Is there a bond in the 7iφg state of an electron and the charges 1.5 and 1.5?

An electron in ℝ³ has H = −½Δ − 1.5/r_A − 1.5/r_B in atomic units, with A and B fixed R apart. In ξ = (r_A+r_B)/R and η = (r_B−r_A)/R, the level that becomes 7i in the united atom, 7iφg, has axial angular momentum m = 3, no node in ξ and 3 nodes in η. With its energy E(R), does W = E + 2.25/R have a well, or dip under its limit at infinite R?

Bounds are rounded outwards (lower ones down, upper ones up), with distances after "good to" rounded up. The percentage and the limit on t come from the printed numbers, and are rounded down.

At large R, 7iφg becomes the antisymmetric pair of n = 5 parabolic states with n₁ = 0, n₂ = 1, at −9/200. There W ≈ −0.04500 + 3/(4R) − 15/(2R²) + 150/R³ (uncertified), which repels at long range through the charges 1.5 and 0.5 of the fragments.

With E = −2p²/R², 2r_Ar_B(H−E) is the sum of X = −∂(ξ²−1)∂ + 9/(ξ²−1) + p²(ξ²−1) − 3Rξ on ξ > 1 and Y = −∂(1−η²)∂ + 9/(1−η²) + p²(1−η²) on |η| < 1. X's lowest eigenvalue α and Y's fourth β grow with p and cancel at the level, so 7iφg lies above a trial energy exactly when α + β > 0 there. On Laguerre and Legendre series, X and Y are diagonal plus a sum of squares. Dropping the squares beyond a cut gives exact floors under α and β, and zeroing the coefficients beyond it gives ceilings. At R = 53, cuts at N Laguerre and L Legendre terms of the right parity give:
N | L | W ≥ | W ≤ | above −9/200?
2 | 3 | −0.0433 | −0.0308 | yes
2 | 4 | −0.0390 | −0.0324 | yes
3 | 5 | −0.0329 | −0.0327 | yes
3 | 6 | −0.0328 | −0.0327 | yes

By the virial theorem the product RE falls as R grows, with slope −⟨−½Δ⟩. So a floor under E at R keeps W ≥ −9/200 inwards as far as (RE + 2.25)/(−9/200). From R = 200:
E(200) ≥ −0.0527, so RW ≥ 200×(−0.0527) + 2.25 = −8.29, good to 185.
E(185) ≥ −0.0534, so RW ≥ 185×(−0.0534) + 2.25 = −7.629, good to 170.
E(170) ≥ −0.0541, so RW ≥ 170×(−0.0541) + 2.25 = −6.947, good to 155.
E(155) ≥ −0.055, so RW ≥ 155×(−0.055) + 2.25 = −6.275, good to 140.
E(140) ≥ −0.0561, so RW ≥ 140×(−0.0561) + 2.25 = −5.604, good to 125.
E(125) ≥ −0.0575, so RW ≥ 125×(−0.0575) + 2.25 = −4.9375, good to 110.
E(110) ≥ −0.0592, so RW ≥ 110×(−0.0592) + 2.25 = −4.262, good to 95.
E(95) ≥ −0.0616, so RW ≥ 95×(−0.0616) + 2.25 = −3.602, good to 81.
E(81) ≥ −0.0645, so RW ≥ 81×(−0.0645) + 2.25 = −2.9745, good to 67.
E(67) ≥ −0.0688, so RW ≥ 67×(−0.0688) + 2.25 = −2.3596, good to 53.
E(53) ≥ −0.0752, so RW ≥ 53×(−0.0752) + 2.25 = −1.7356, good to 39.
E(39) ≥ −0.084, so RW ≥ 39×(−0.084) + 2.25 = −1.026, good to 23.
E(23) ≥ −0.0934, so RW ≥ 23×(−0.0934) + 2.25 = 0.1018, which isn't negative.
These 13 steps (50 ms) prove W ≥ −9/200 for all R ≤ 200. They exclude neither a well above −9/200 nor one beyond 200. The 0.75/R alone would allow steps of 0.75/(9/200) ≈ 16.7; the first is 15, and the shortest but the last 14.

At R = 53, E ≤ −0.07516 lies at least 0.0301 under −9/200, which is at least 70.9% of the repulsion 2.25/53. Multiplying both charges by t and dividing R by t multiplies E by t² and the repulsion by t³, so 7iφg would dip under its limit for t < 0.709.